Certified correlations of the spin-1 Heisenberg ladder with unequal diagonals

Each cell n ∈ ℤ has spins aₙ and bₙ of length 1 (ħ = 1), and

H = Σₙ [aₙ·aₙ₊₁ + bₙ·bₙ₊₁ + 0.75 aₙ·bₙ − aₙ·bₙ₊₁ + 0.25 bₙ·aₙ₊₁].

Bound the mean of O = (aₙ·bₙ)², averaged over n, in every ground state, and then other correlations.

Bounds are rounded outwards (lower ones down, upper ones up). Widths come from the printed bounds.

The spectrum of O runs from 1 to 4. A matrix-product state of bond dimension χ = 48 has energy at most U = −4.1599 per cell. A ground state of H is a trial state for H + tΣₙO, so if that operator's energy is at least L(t), then t⟨O⟩ ≥ L(t) − U.

For t = 1, that operator is the sum of the translates of

K = 0.6 a₂·a₃ + 0.4 a₃·a₄ + 0.4 b₁·b₂ + 0.6 b₂·b₃ + 0.375 a₂·b₂ + 0.375 a₃·b₃ − a₂·b₃ + 0.15 b₁·a₂ − 0.05 b₂·a₃ + 0.15 b₃·a₄ + 0.5 (a₂·b₂)² + 0.5 (a₃·b₃)².

The lowest sectors of K begin at −2.440 for total spin 0, −2.472 for 1 and −2.4753 for 2. So ⟨O⟩ ≥ (−2.476 + 4.1599)/1 ≥ 1.683.

For t = −1, take

K = 0.7 a₁·a₂ + 0.3 a₂·a₃ + b₁·b₂ + 0.1 a₁·b₁ + 0.65 a₂·b₂ − a₁·b₂ + 1.3 b₁·a₂ − 1.05 b₂·a₃ − 0.3 (a₁·b₁)² − 0.7 (a₂·b₂)².

The lowest sectors of K begin at −7.127 for total spin 1, −7.012 for 2 and −6.768 for 3. So ⟨O⟩ ≤ (−7.127 + 4.1599)/(−1) ≤ 2.968.

Averaged over translations, any state's density matrix on the consecutive sites a₁, b₁, a₂, b₂, a₃, b₃, a₄ (written a₁…a₄) has equal marginals on its first and last five spins. Minimizing the energy over all such matrices, at round values of t picked with hindsight from the optimization below, gives:

t | L(t) | ⟨O⟩
−1 | −6.947 | ≤ 2.788
−0.5 | −5.524 | ≤ 2.729
−0.2 | −4.7754 | ≤ 3.078
0.5 | −3.280 | ≥ 1.759
1 | −2.382 | ≥ 1.777
2 | −1.056 | ≥ 1.551

With t optimized for each side, and shown rounded, the interval closes as follows. Each row rests on separate certificates, which are not printed. Widths are fractions of the operator's spectral range.

best cluster tried of each length, by L(0) | L(0) | best t (lower, upper) | ⟨O⟩ | width | time
a₁…b₂ | −5.035 | 2.53, −1.692 | 1.199 to 3.368 | 72% | 0.08 s
a₁…a₃ | −4.574 | 1.33, −0.986 | 1.493 to 2.956 | 49% | 0.2 s
b₁…a₄ | −4.366 | 0.798, −0.719 | 1.734 to 2.821 | 36% | 0.3 s
a₁…a₄ | −4.316 | 0.756, −0.6034 | 1.796 to 2.718 | 31% | 2 s

Without any U, a₁…a₄ allows 1 to 4; with U = −3.49999 (χ = 1), 1.223 to 3.375; with U = −3.788 (χ = 2), 1.431 to 3.152; with U = −4.043 (χ = 4), 1.661 to 2.886; with U = −4.12 (χ = 8), 1.746 to 2.781.

The same method bounds other means. The last two columns, from the density matrix that gives L(0) and from the trial state, are uncertified.

operator | spectral range | proved on a₁…a₄ | width | at L(0) | trial state
aₙ·aₙ₊₁ | 3 | −1.415 to −1.128 | 9.6% | −1.319 | −1.247
aₙ·bₙ | 3 | −1.497 to −0.851 | 22% | −1.205 | −1.223
aₙ·bₙ₊₁ | 3 | 0.806 to 1 | 6.5% | 0.981 | 0.962
bₙ·aₙ₊₁ | 3 | 0.498 to 1 | 17% | 0.907 | 0.854
(aₙ·bₙ)² | 3 | 1.796 to 2.718 | 31% | 2.225 | 2.250
(bₙ·aₙ₊₁)² | 3 | 1 to 1.152 | 5.1% | 1.004 | 1.008
bₙ·aₙ₊₂ | 3 | −1.284 to −0.164 | 37% | −0.909 | −0.691
aₙ·aₙ₊₂ | 3 | 0.534 to 1 | 16% | 0.920 | 0.798
aₙ·bₙ₊₂ | 3 | −1.443 to −0.689 | 25% | −1.236 | −0.941

These averages over n have consequences. The spins aₙ and aₙ₊₁ are entangled for at least some n, as −1.128 < −1, the limit for separable states. The term 0.25 bₙ·aₙ₊₁ has a positive mean energy, at least 0.124.